Two proposed lower bounds for masses 3/2, 1 and ∞ and charges −1, −1/2 and 3

In the 3D continuum (ħ = 1), three particles with masses 3/2, 1 and ∞ and charges −1, −1/2 and 3 have
H = p₁²/3 + p₂²/2 + 1/(2r₁₂) − 3/r₁₃ − 3/(2r₂₃).
E is the bottom of the spectrum, with particle 3 fixed.
Test these claims.
(a) Particle 1 has at least −27/4, and screens particle 2's attraction from 3/2 to 1, so E ≥ −27/4 − 1·1²/2.
(b) In exp(−9r₁₃/2 − 3r₂₃/2), H has a mean of −7.20703 and a variance of 0.3538. The continuum starts at −27/4, so by Temple's inequality E ≥ −7.20703 − 0.3538/(7.20703 − 27/4).

Final and intermediate bounds are rounded outwards (lower ones down, upper ones up) unless marked otherwise, with their coefficients rounded in the safe direction and a claim's variance up. The gap comes from the printed bounds.

1. A trial state. Any state's mean energy bounds E from above. Put r₁₂ = x + y, r₁₃ = x + z, r₂₃ = y + z, with volume r₁₂r₁₃r₂₃ dx dy dz. For the weight exp(−αx − βy − γz), let Π = αβγ. In units of 1/Π³, the overlap (the integral of 1) is 2(α + β + γ)(αβ + αγ + βγ) − 4Π, and the integral of 1/r₁₂ is 2α²β² + (α + β + γ)Π. By parts, ψ = e^(−F) has ⟨p²⟩ = ⟨∇²F⟩/2. Take ψ = exp(−2r₁₃ − r₂₃/2).
ψ² has (α, β, γ) = (4, 1, 5), Π = 20 and overlap 2·10·29 − 4·20 = 500. 1/r₁₂ gives 2·4² + 200 = 232, 1/r₁₃ gives 2·20² + 200 = 1000 and 1/r₂₃ gives 2·5² + 200 = 250.
Then p₁² gives 2·1000 = 2000 and p₂² gives (1/2)·250 = 125. The kinetic energy is (1/3)·2000 + (1/2)·125 = 4375/6 and the net attraction is −(1/2)·232 + 3·1000 + (3/2)·250 = 3259.
Multiplying the exponents by λ gives ⟨H⟩ ≤ 1.4584λ² − 6.518λ. At λ ≈ 2.235, E ≤ −6.518²/(4·1.4584) ≤ −7.282.

2. A bound that holds. Without 1/(2r₁₂) the ground state is exp(−9r₁₃/2 − 3r₂₃/2), at −27/4 − 9/8 = −63/8, and the next level is 27/32 higher. The bare ground state has ⟨r₁₂⟩ = 3/9 + 3/3 − (3·(9/2)² + 7·(9/2)·(3/2) + 3·(3/2)²)/(2·6³) = 205/192, so by Cauchy–Schwarz 1/(2r₁₂) is at least (1/2)/(205/192) times its projector. That lifts this one state and leaves the next level where it is.
E ≥ −63/8 + min((1/2)/(205/192), 27/32) ≥ −7.407.

3. The claims.
(a) comes to −7.25, and is false: the trial state lies at least 0.032 below it. By Newton's theorem 1/(2r₂₃) is the most that a spherical cloud can repel, so this is an upper bound.
(b) comes to −7.981 (rounded up). That's true, as E ≥ −7.407, but the argument fails. Temple needs a lower bound on the second level, and the tail −1/r puts infinitely many levels below −27/4. Dropping the repulsion proves only that the second level is at least −225/32.

Result: −7.407 ≤ E ≤ −7.282. The gap is 1.7% of the trial state's total binding, 7.282.